Contact forces on a line: energy bounds for AAB, AAC and AABC with masses 2 : 3 : 1

Particles on a continuous line, at zero total momentum, have H = Σpᵢ²/2mᵢ − Σgᵢⱼ δ(xᵢ − xⱼ), with ħ = 1, masses m_A = 2, m_B = 3 and m_C = 1, and couplings g_AA = 0, g_AB = 2, g_AC = 1 and g_BC = −1. Like particles are bosons. Bound the bottom E of the spectrum of AAB, AAC and AABC, and test its stability.

Bounds given as decimals are rounded outwards (lower ones down, upper ones up), and decimal values of ε down. Percentages come from the printed numbers.

Pairs. If the kinetic energy is shared out as Σaᵢⱼpᵢⱼ², with pᵢⱼ conjugate to xᵢ − xⱼ, each attractive pair contributes at least −g²/4a. With μ the reduced mass, the naive a = 1/[2μ(N − 1)], for N particles, drops the pairs' overall motion, and Hall and Post's a = (mᵢ + mⱼ)/(2μΣm) does not. Their optimized version also mixes spectators' momenta into each pᵢⱼ (particles are numbered alphabetically). Percentages are gaps to the best upper bound, relative to its size.
For AAB, the attractive pairs AB get a = 5/24 and E ≥ 2 × (−24/5) = −48/5 (96%), or a = 25/84 and E ≥ 2 × (−84/25) = −168/25 (37%). With p₁₃ = (p₁ − p₃)/2 − (30/103)p₂, the shares can be a = 0.39925, rounded down, and E ≥ −5.010 (2.1%).
For AAC, the attractive pairs AC get a = 3/8 and E ≥ 2 × (−2/3) = −4/3 (85%), or a = 9/20 and E ≥ 2 × (−5/9) = −10/9 (54%). With p₁₃ = (p₁ − p₃)/2 − (2/17)p₂, the shares can be a = 0.65414, rounded down, and E ≥ −0.7644 (5.9%).
For AABC, the attractive pairs AB and AC get a = (5/36, 1/4) and E ≥ 2 × (−36/5) + 2 × (−1) = −82/5 (205%), or a = (25/96, 9/32) and E ≥ 2 × (−96/25) + 2 × (−8/9) ≥ −9.458 (76%). With p₁₃ = (p₁ − p₃)/2 − (13/47)p₂ − (15/188)p₄ and p₁₄ = (p₁ − p₄)/2 + (101/348)p₂ + (239/696)p₃, the shares can be a = (0.38706, 0.37181), rounded down, and E ≥ −6.512 (21%).

Orderings. Cut space into the orderings of the particles, and split each contact's g into shares y and y′ for the two orderings that meet there. In one ordering, give the particles numbers u that step up by y from left to right. Completing the squares |∂ᵢΨ + 2mᵢuᵢΨ|², with Σmu shifted to 0, absorbs those shares and leaves the energy ε = −2[Σmu² − (Σmu)²/Σm], so E ≥ min ε. One choice is y = g/2. Another is Barta's, 2mᵢuᵢ = −∂ᵢ ln ψ for ψ = exp(−Σκᵢⱼ|xᵢ − xⱼ|) with κ = μg, and then ε is ψ's local energy. Mirror images are counted together.
For AAB, κ = 0 (AA) and 12/5 (AB).
ordering | ε for y = g/2 | 2mu from ψ | its ε
AAB | −24/7 | −12/5, −12/5, 24/5 | −168/25
ABA | −8 | −12/5, 0, 12/5 | −72/25
Halving is limited by ABA, where u = (0, 1, 2) and E ≥ −2[11 − 7²/7] = −8 (63%). Barta's choice is limited by AAB, and gives E ≥ −168/25 (37%).
For AAC, κ = 0 (AA) and 2/3 (AC).
ordering | ε for y = g/2 | 2mu from ψ | its ε
AAC | −2/5 | −2/3, −2/3, 4/3 | −10/9
ACA | −2 | −2/3, 0, 2/3 | −2/9
Halving is limited by ACA, where u = (0, 1/2, 1) and E ≥ −2[9/4 − (5/2)²/5] = −2 (177%). Barta's choice is limited by AAC, and gives E ≥ −10/9 (54%).
For AABC, κ = 0 (AA), 12/5 (AB), 2/3 (AC) and −3/4 (BC).
ordering | ε for y = g/2 | 2mu from ψ | its ε
AABC | −55/16 | −46/15, −46/15, 111/20, 7/12 | −10.007
AACB | −7/16 | −46/15, −46/15, 25/12, 81/20 | −9.607
ABAC | −191/16 | −46/15, 3/4, 26/15, 7/12 | −3.367
ABCA | −47/16 | −46/15, 3/4, −3/4, 46/15 | −5.078
ACAB | −167/16 | −46/15, 3/4, −26/15, 81/20 | −6.118
BAAC | −79/16 | −81/20, 26/15, 26/15, 7/12 | −4.407
Halving is limited by ABAC, where u = (0, 1, 2, 5/2) and E ≥ −2[69/4 − (19/2)²/8] = −191/16 (122%). Barta's choice is limited by AABC, and gives E ≥ −10.007 (86%).

Best shares. Maximizing min ε, with y + y′ ≥ g at each contact, is a convex problem, whose solution is rounded here. The last column compares its multipliers with the orderings' probabilities in the best one-term trial state, each rounded so that they add up to 1. For AAB:
ordering | y | ε | probability
AAB | 0, 1.21 | −5.020 | 0.604 / 0.545
ABA | 0.79, 0.79 | −4.993 | 0.396 / 0.455
So E ≥ −5.020, and with six decimals in y, E ≥ −5.010 (2.1%, 0.05 s).
For AAC:
ordering | y | ε | probability
AAC | 0, 0.69 | −0.7618 | 0.691 / 0.592
ACA | 0.31, 0.31 | −0.7688 | 0.309 / 0.408
So E ≥ −0.7688, and with six decimals in y, E ≥ −0.7640 (5.8%, 0.01 s).
For AABC:
ordering | y | ε | probability
AABC | 0, 1.25, −0.44 | −5.489 | 0.248 / 0.187
AACB | 0, 1.54, −0.56 | −5.488 | 0.047 / 0.037
ABAC | 0.81, 0.75, −0.15 | −5.537 | 0.296 / 0.354
ABCA | 0.95, −0.5, 1.15 | −5.498 | 0.102 / 0.097
ACAB | 0.91, −0.54, 1.05 | −5.571 | 0.081 / 0.070
BAAC | 1.19, 0, 0.09 | −5.486 | 0.226 / 0.255
So E ≥ −5.571, and with six decimals in y, E ≥ −5.510 (2.6%, 0.03 s).

Upper bounds. The state exp(−Σ c × gap between neighbours) is continuous if each rate c depends only on the two groups that the gap separates, and an ordering then has weight Π1/c, as does its mirror image.
For AAB, ψ has c = 12/5 (A|AB) and 24/5 (B|AA), and the weighted mean of its ε gives E ≤ −24/5. Rates (2.7, 4.5) give −4.884, and a sum of six such terms gives −4.908 (0.2 s).
For AAC, ψ has c = 2/3 (A|AC) and 4/3 (C|AA), and the weighted mean of its ε gives E ≤ −2/3. Rates (0.87, 1.2) give −0.7117, and a sum of six such terms gives −0.7220 (0.2 s).
For AABC, ψ has c = 46/15 (A|ABC), 81/20 (B|AAC), 7/12 (C|AAB), 92/15 (AA|BC) and 139/60 (AB|AC), and the weighted mean of its unrounded ε gives E ≤ −5.092. Rates (3.1, 4.3, 0.85, 5.5, 2.9) give −5.291, and a sum of six such terms gives −5.369 (3.1 s).

Result. The same method bounds the fragments, whose energies are the break-up thresholds. For AAB, −5.010 ≤ E ≤ −4.908. The thresholds obey E(AB) ≥ −12/5 and E(AA) ≥ 0, so AAB is stable by at least 2.5. For AAC, −0.7640 ≤ E ≤ −0.7220. The thresholds obey E(AC) ≥ −1/3 and E(AA) ≥ 0, so AAC is stable by at least 0.38. For AABC, −5.510 ≤ E ≤ −5.369. The thresholds obey E(AAB) ≥ −5.010, E(AC) + E(AB) ≥ −2.734, E(ABC) ≥ −2.466 and E(AAC) ≥ −0.764, and the rest are no lower than the last, so AABC is stable by at least 0.35.